Four strictly correlated electrons in a harmonic wire

On a continuous line, ρ is the density of oscillator levels of unit length, occupied by 1 in n = 0, 2 in n = 1 and 1 in n = 2. Pairs at distance d repel with w = 1/d. V is the least mean repulsion of any plan, a joint distribution of the four positions with density ρ.

Bounds on the repulsion are rounded outwards (lower ones down, upper ones up), but the terms of a sum to the nearest. Gaps come from the printed numbers.

Let N(x) be the mean number to the left of x. For falling, convex w, Seidl's plan is optimal (Colombo, De Pascale and Di Marino): draw t uniformly from (0, 1), and put the electrons where N(x) = t, t + 1, t + 2 and t + 3. It keeps the count in every interval as steady as whole numbers allow. Here the electrons' territories meet at x = −1.04, 0.00 and 1.04.

To bound its energy, cut t into K equal slices. Since w is convex, a pair's mean repulsion in a slice is at least w at its mean distance (Jensen), and at most the chord of w there, drawn across all distances that the positions' ranges allow (w at the least, if they are unbounded). For K = 5, with the chords from unrounded positions:
t | ranges of the positions | mean positions | repulsion ≥ | ≤
0 to 0.2 | −∞ to −1.88, −1.04 to −0.86, 0.00 to 0.23, 1.04 to 1.21 | −2.19, −0.95, 0.12, 1.12 | 0.806 + 0.433 + 0.302 + 0.935 + 0.483 + 1.000 ≥ 3.95 | 4.56
0.2 to 0.4 | −1.88 to −1.60, −0.86 to −0.67, 0.23 to 0.46, 1.21 to 1.39 | −1.732, −0.765, 0.349, 1.300 | 1.034 + 0.481 + 0.330 + 0.898 + 0.484 + 1.052 ≥ 4.27 | 4.44
0.4 to 0.6 | −1.60 to −1.39, −0.67 to −0.46, 0.46 to 0.67, 1.39 to 1.60 | −1.493, −0.566, 0.566, 1.493 | 1.079 + 0.486 + 0.335 + 0.883 + 0.486 + 1.079 ≥ 4.34 | 4.51
0.6 to 0.8 | −1.39 to −1.21, −0.46 to −0.23, 0.67 to 0.86, 1.60 to 1.88 | −1.300, −0.349, 0.765, 1.732 | 1.052 + 0.484 + 0.330 + 0.898 + 0.481 + 1.034 ≥ 4.27 | 4.44
0.8 to 1 | −1.21 to −1.04, −0.23 to 0.00, 0.86 to 1.04, 1.88 to ∞ | −1.12, −0.12, 0.95, 2.19 | 1.000 + 0.483 + 0.302 + 0.935 + 0.433 + 0.806 ≥ 3.95 | 4.56

Averaging over the slices, with the last upper bound standing for V in gap/V:
K | V ≥ | V ≤ | gap/V | time
1 | 4.14 | no bound | – | 0.02 s
2 | 4.14 | 6.38 | 54% | 0.03 s
5 | 4.156 | 4.502 | 8.3% | 0.05 s
20 | 4.1736 | 4.2035 | 0.72% | 0.2 s
100 | 4.17501 | 4.17763 | 0.063% | 0.8 s
500 | 4.17515 | 4.17546 | 0.0074% | 4 s

The dual certificate is the Kantorovich potential u, whose slope at x is the leftward force from the other electrons when one is at x. With u(−∞) = 0, uncertified and from unrounded positions:
x | ρ | N(x) | the others | u′ | u
−2.5 | 0.10 | 0.025 | −1.0, 0.0, 1.1 | 0.69 | 1.36
−2 | 0.43 | 0.144 | −0.9, 0.2, 1.2 | 1.15 | 1.81
−1.5 | 0.96 | 0.491 | −0.6, 0.6, 1.5 | 1.52 | 2.51
−1 | 1.1 | 1.041 | −2.4, 0.0, 1.1 | 0.61 | 3.19
−0.5 | 0.93 | 1.563 | −1.4, 0.6, 1.6 | −0.15 | 3.20
0.5 | 0.93 | 2.437 | −1.6, −0.6, 1.4 | 0.15 | 3.20
1 | 1.1 | 2.959 | −1.1, 0.0, 2.4 | −0.61 | 3.19
1.5 | 0.96 | 3.509 | −1.5, −0.6, 0.6 | −1.52 | 2.51
2 | 0.43 | 3.856 | −1.2, −0.2, 0.9 | −1.15 | 1.81
2.5 | 0.10 | 3.975 | −1.1, 0.0, 1.0 | −0.69 | 1.36